Pairing of 26 active electrons in levels of a periodic 6×6 tight-binding lattice: quasi-spin bounds

The model keeps seven levels at ε = 0, 1, 2, 3, 4, 5, 6 (in model units), with room for Ω = 1, 4, 4, 4, 10, 4, 4 time-reversed pairs. All 26 electrons are paired (seniority 0). With p_j pairs in level j, and S₊ = Σ S_j₊ creating a pair in any state,
H = 2 p₂ + 4 p₃ + 6 p₄ + 8 p₅ + 10 p₆ + 12 p₇ − G S₊S₋, G = 0.5.
Bound the lowest energy E in this sector.

Bounds are rounded outwards (lower ones down, upper ones up), and the terms that go into them to the safe side. Gaps come from the printed numbers, unless stated otherwise.

The levels are quasi-spins 1/2, 2, 2, 2, 5, 2, 2, with S_j₊S_j₋ = p_j(Ω_j − p_j + 1). The Fermi sea p = (1, 4, 4, 4, 0, 0, 0) gives E ≤ 48 − 0.5·(1·1 + 4·1 + 4·1 + 4·1) = 41.5. The total quasi-spin is ≤ 31/2, so its Casimir gives S₊S₋ ≤ 13·19 = 247 and E ≥ 48 − 0.5·247 = −75.5. The state φ that attains 247 fills each level to 13/31, and has energy (13/31)·216 − 123.5 ≤ −32.9.

Cauchy–Schwarz. With weights w = 0.06, 0.14, 0.14, 0.14, 0.3, 0.11, 0.11 of sum 1, S₊S₋ ≤ Σ S_j₊S_j₋/w_j, so H ≥ Σ f_j(p_j) with convex f_j:
f₁ = −(0.5/0.06) p(2 − p), increments −8.3
f₂ = 2 p − (0.5/0.14) p(5 − p), increments −12.3, −5.1, 2.0, 9.1
f₃ = 4 p − (0.5/0.14) p(5 − p), increments −10.3, −3.1, 4.0, 11.1
f₄ = 6 p − (0.5/0.14) p(5 − p), increments −8.3, −1.1, 6.0, 13.1
f₅ = 8 p − (0.5/0.3) p(11 − p), increments −8.7, −5.3, −2.0, 1.3, …, 21.3
f₆ = 10 p − (0.5/0.11) p(5 − p), increments −8.2, 0.9, 10.0, 19.1
f₇ = 12 p − (0.5/0.11) p(5 − p), increments −6.2, 2.9, 12.0, 21.1
The 13 smallest increments end at 0.9 (next: 1.3) and give p = (1, 2, 2, 2, 3, 2, 1), so E ≥ −8.34 − 17.43 − 13.43 − 9.43 − 16 − 7.28 − 6.19 ≥ −78.1.

Pair vibrations (RPA). Close the lowest four levels, with 13 pairs and energy 48. Let b = S_j₋/√Ω_j above and S_j₊/√Ω_j below. Then b†b is at most the number of excitations and [b, b†] ≤ 1, so Bogoliubov's sum of squares for true bosons, if stable, still bounds H from below. Give the bosons the coupling 0.056, and bound the other 0.444 of G by the Casimir. The modes solve
1/z + 4/(z − 2) + 4/(z − 4) + 4/(z − 6) + 10/(8 − z) + 4/(10 − z) + 4/(12 − z) = 1/0.056.
At z = 6.7 the left side is at most 0.1493 + 0.8511 + 1.4815 + 5.7143 + 7.6924 + 1.2122 + 0.7548 < 1/0.056, so this chemical potential is stable, and the roots below that are ≤ 0.06, 2.23, 4.28 and 6.7. Their shifts from the closed levels give the zero-point energy, so E ≥ 48 − (0.06 − 0) − (2.23 − 2) − (4.28 − 4) − (6.7 − 6) − 0.444·247 ≥ −63.0.

Two-level pieces. Write H as a sum of six pieces, each with one step of the spectrum and a share of G, so that E is at least the sum of their minima. With q pairs above level k, a piece is tridiagonal in q, for two quasi-spins that Perron–Frobenius makes maximal.
k | piece | quasi-spins | q | lowest ≥
1 | 2 q − 0.01 S₊S₋ | 1/2, 15 | 12 to 13 | 21.69
2 | 2 q − 0.09 S₊S₋ | 5/2, 13 | 8 to 13 | −1.97
3 | 2 q − 0.115 S₊S₋ | 9/2, 11 | 4 to 13 | −11.81
4 | 2 q − 0.125 S₊S₋ | 13/2, 9 | 0 to 13 | −17.77
5 | 2 q − 0.1 S₊S₋ | 23/2, 4 | 0 to 8 | −19.77
6 | 2 q − 0.06 S₊S₋ | 27/2, 2 | 0 to 4 | −12.93
Piece 1 has diagonal (21.71, 23.66) and off-diagonal −0.01·(√234). Shifted by −21.69, its pivots are 0.0200, 0.80 > 0.
Piece 2 has diagonal (1.87, 2.7, 3.89, 5.44, 7.35, 9.62) and off-diagonal −0.09·(√810, √1360, √1584, √1440, √910). Shifted by 1.97, its pivots are 3.84, 2.96, 2.14, 1.41, 1.08, 4.7 > 0.
Piece 6 has diagonal (−11.7, −9.76, −7.58, −5.16, −2.5) and off-diagonal −0.06·(√780, √1152, √1122, √720). Shifted by 12.93, its pivots are 1.23, 0.887, 0.675, 1.78, 9.0 > 0.
Summing all six, E ≥ −42.56.

Barta. No off-diagonal element of H is positive, so E is at least the least local energy Hψ/ψ of any ψ > 0. With the amplitude Π x_j^p_j on each placement of the 13 pairs, Hψ/ψ = Σ 2ε_j p_j − G[13 + (Σ p_j/x_j)(Σ (Ω_j − p_j) x_j)]. For x = 1, 0.91, 0.82, 0.72, 0.62, 0.55, 0.5, the five lowest of the 5,104 fillings p and the highest are
(1, 4, 4, 0, 4, 0, 0): 56 − 0.5·(13 + 16.7253·10.8) ≥ −40.82
(1, 4, 4, 4, 0, 0, 0): 48 − 0.5·(13 + 15.83·10.4) ≥ −40.82
(1, 4, 4, 1, 3, 0, 0): 54 − 0.5·(13 + 16.502·10.7) ≥ −40.79
(1, 4, 4, 3, 1, 0, 0): 50 − 0.5·(13 + 16.0533·10.5) ≥ −40.78
(1, 4, 4, 2, 2, 0, 0): 52 − 0.5·(13 + 16.2773·10.6) ≥ −40.77
(0, 1, 4, 4, 0, 0, 4): 90 − 0.5·(13 + 19.533·12.13) ≥ −34.97
So E ≥ −40.82.

The projected BCS state (S₁₊ + 0.88 S₂₊ + 0.77 S₃₊ + 0.67 S₄₊ + 0.59 S₅₊ + 0.52 S₆₊ + 0.46 S₇₊)¹³|0⟩/13! has a squared norm of about 2922, the t¹³ coefficient of (1 + t) (1 + 0.7744 t)⁴ (1 + 0.5929 t)⁴ (1 + 0.4489 t)⁴ (1 + 0.3481 t)¹⁰ (1 + 0.2704 t)⁴ (1 + 0.2116 t)⁴. It has ⟨p⟩ ≈ 0.647, 2.34, 2.07, 1.78, 3.81, 1.29, 1.08 and, from unrounded values, Σ 2ε_j⟨p_j⟩ ≤ 79.852 and ⟨S₊S₋⟩ ≥ 236.365, so E ≤ 79.852 − 0.5·236.365 ≤ −38.330. Barta's least and greatest local energies Hψ/ψ for a converged ψ > 0 (5,104 components, 0.2 s) give −38.333 ≤ E ≤ −38.332, with ⟨p⟩ ≈ 0.647, 2.34, 2.06, 1.79, 3.81, 1.28, 1.08. That upper bound is a gain of 79.832 on the sea, of which this projected state misses 0.0025%.

The column G = 0.5 gives the gap from each lower bound above to −38.332, as a share of that gain. The other two use their own gains, and retuned, unrounded bounds.
method | G = 0.125 | G = 0.5 | G = 2 | time
Casimir | 440% | 47% | 9.7% | <1 ms
Cauchy–Schwarz | 188% | 50% | 33% | 0.1 s
bosons | 208% | 31% | 6.7% | 0.2 s
two-level pieces | 95% | 5.3% | 0.29% | 0.2 s
Barta | 68% | 3.1% | 0.15% | 90 ms